A Lovász matrix for seven Pauli strings on two qubits

Each site has a spin ½ with Pauli matrices X, Y, Z, and a string is a product of these. Enclose the lowest eigenvalue E₀ of
  (a) H = −X₁ + 3X₂ − 3X₁X₂ − 3Z₁X₂ − 3Z₁Z₂ + X₁Y₂ − Z₁Y₂
  (b) H = 2X₁ + 2X₂ − X₁X₂ + 2Z₁X₂ − 2Z₁Z₂ − X₁Y₂ + Z₁Y₂

Bounds are rounded outwards (lower ones down, upper ones up). Percentages come from the rounded numbers as printed.

(a) These terms anticommute:
  X₁ with Z₁X₂, Z₁Z₂, Z₁Y₂
  X₂ with Z₁Z₂, X₁Y₂, Z₁Y₂
  X₁X₂ with Z₁X₂, X₁Y₂
  Z₁X₂ with Z₁Z₂, Z₁Y₂
  Z₁Z₂ with Z₁Y₂
  X₁Y₂ with Z₁Y₂
On any set of mutually anticommuting strings P, Σ⟨P⟩² ≤ 1, because the operator Σ⟨P⟩P has the mean Σ⟨P⟩² and squares to that same number. These inequalities can be added with weights. The weighted sets
  3 × {X₁X₂, Z₁X₂}
  1 × {X₁X₂, X₁Y₂}
  2 × {X₁, Z₁X₂, Z₁Z₂, Z₁Y₂}
  3 × {X₂, Z₁Z₂, Z₁Y₂}
  1 × {X₂, X₁Y₂, Z₁Y₂}
add up to 2⟨X₁⟩² + 4⟨X₂⟩² + 4⟨X₁X₂⟩² + 5⟨Z₁X₂⟩² + 5⟨Z₁Z₂⟩² + 2⟨X₁Y₂⟩² + 6⟨Z₁Y₂⟩² ≤ 10. By Cauchy–Schwarz, with each squared coupling divided by its coefficient in that sum,
  ⟨H⟩² ≤ 10·(1/2 + 9/4 + 9/4 + 9/5 + 9/5 + 1/2 + 1/6) = 278/3,
so E₀ ≥ −9.6264.

The strings X₂, Z₁Z₂, Z₁X₂, X₁X₂, X₁Y₂ form an odd cycle in which only neighbours anticommute, so such sets need not be optimal. Write H = Σ hₖPₖ, in the order of H's terms. For a real symmetric N ⪰ 0, the operator Σ NₖₗPₖPₗ is a sum of squares, and the entries of anticommuting pairs drop out of it. With Nₖₗ = −5hₖhₗ for commuting pairs, take N =
  [21, 15, −15, 12, 12, 5, 3]
  [15, 68, 45, 45, −21, 8, −9]
  [−15, 45, 70, 22, −45, −7, −15]
  [12, 45, 22, 36, −3, 15, −4]
  [12, −21, −45, −3, 36, 15, 10]
  [5, 8, −7, 15, 15, 17, 2]
  [3, −9, −15, −4, 10, 2, 4]
It is positive semidefinite, since
  xᵀNx = (1/4)(3x₁ − 9x₂ − 15x₃ − 4x₄ + 10x₅ + 2x₆ + 4x₇)² + (1/44)(9x₁ + 3x₂ − 15x₃ + 14x₄ + 22x₅ + 20x₆)² + (1/3344)(−13x₁ + 245x₂ + 161x₃ + 234x₄ + 152x₆)² + (1/81776)(−17x₁ + 145x₂ + 269x₃ + 154x₄)² + (2/609823)(2267x₁ + 2975x₂ + 1759x₄)² + (2/800251)(353x₂ + 528x₄)² + (13/353)x₄².
All cross terms cancel in 5H² + Σ NₖₗPₖPₗ = 5·39 + 252. So H² ≤ 447/5 and E₀ ≥ −9.4552.

For an upper bound, take the state (unnormalized, with Z = 1 on ↑):
  (3 + i)|↑↑⟩ + i|↑↓⟩ + (−3 + i)|↓↑⟩ + 6|↓↓⟩ on sites 1 and 2, with ⟨X₁⟩ = −16/57, ⟨X₂⟩ = −34/57, ⟨X₁X₂⟩ = ⟨Z₁X₂⟩ = 2/3, ⟨X₁Y₂⟩ = −6/19, ⟨Z₁Y₂⟩ = 6/19, ⟨Z₁Z₂⟩ = 35/57
This gives ⟨H⟩ = 16/57 + 3·(−34/57) − 3·(2/3) − 3·(2/3) − 3·(35/57) − 6/19 − 6/19 = −455/57 ≤ −7.9824.

Hence −9.4552 ≤ E₀ ≤ −7.9824, a gap of 18% of the trial energy's depth below the spectrum's mean (at 0). Numerically (uncertified) E₀ ≈ −8.0306, so the lower bound has 97% of the slack.

(b) The weighted sets
  2 × {X₁X₂, Z₁X₂}
  1 × {X₁X₂, X₁Y₂}
  8 × {X₁, Z₁X₂, Z₁Z₂, Z₁Y₂}
  2 × {X₂, Z₁Z₂, Z₁Y₂}
  4 × {X₂, X₁Y₂, Z₁Y₂}
add up to 8⟨X₁⟩² + 6⟨X₂⟩² + 3⟨X₁X₂⟩² + 10⟨Z₁X₂⟩² + 10⟨Z₁Z₂⟩² + 5⟨X₁Y₂⟩² + 14⟨Z₁Y₂⟩² ≤ 17. By Cauchy–Schwarz,
  ⟨H⟩² ≤ 17·(4/8 + 4/6 + 1/3 + 4/10 + 4/10 + 1/5 + 1/14) = 306/7,
so E₀ ≥ −6.6117.

With Nₖₗ = −5hₖhₗ for commuting pairs, take N =
  [25, −20, 10, 14, −11, 10, 3]
  [−20, 35, 10, −20, 5, −10, 2]
  [10, 10, 22, −2, −10, 4, 5]
  [14, −20, −2, 14, −7, 10, 0]
  [−11, 5, −10, −7, 12, −10, −2]
  [10, −10, 4, 10, −10, 11, 1]
  [3, 2, 5, 0, −2, 1, 2]
It is positive semidefinite, since
  xᵀNx = (1/2)(3x₁ + 2x₂ + 5x₃ − 2x₅ + x₆ + 2x₇)² + (1/10)(−8x₁ + 7x₂ − 5x₃ − 7x₄ + 10x₅ − 9x₆)² + (1/28)(−3x₁ + 17x₂ + 14x₃ − 11x₄ − 6x₆)² + (1/1365)(23x₁ − 37x₂ + 47x₄ + 39x₆)² + (1/76908)(1003x₁ − 1115x₂ + 493x₄)² + (1/29)(3x₁ − 4x₂)² + (1/17)x₂².
All cross terms cancel in 5H² + Σ NₖₗPₖPₗ = 5·19 + 121. So H² ≤ 216/5 and E₀ ≥ −6√30/5 ≥ −6.5727.

For an upper bound, take the state:
  7|↑↑⟩ + (−5 − 2i)|↑↓⟩ − 2|↓↑⟩ + (4 + 2i)|↓↓⟩ on sites 1 and 2, with ⟨X₁⟩ = −38/51, ⟨X₂⟩ = −43/51, ⟨X₁X₂⟩ = 38/51, ⟨X₁Y₂⟩ = ⟨Z₁Z₂⟩ = 6/17, ⟨Z₁X₂⟩ = −9/17, ⟨Z₁Y₂⟩ = −10/51
This gives ⟨H⟩ = 2·(−38/51) + 2·(−43/51) − 38/51 + 2·(−9/17) − 2·(6/17) − 6/17 − 10/51 = −106/17 ≤ −6.2352.

Hence −6.5727 ≤ E₀ ≤ −6.2352, a gap of 5.4% of the trial energy's depth below the spectrum's mean (at 0). Numerically E₀ ≈ −6.2701, so the lower bound has 90% of the slack.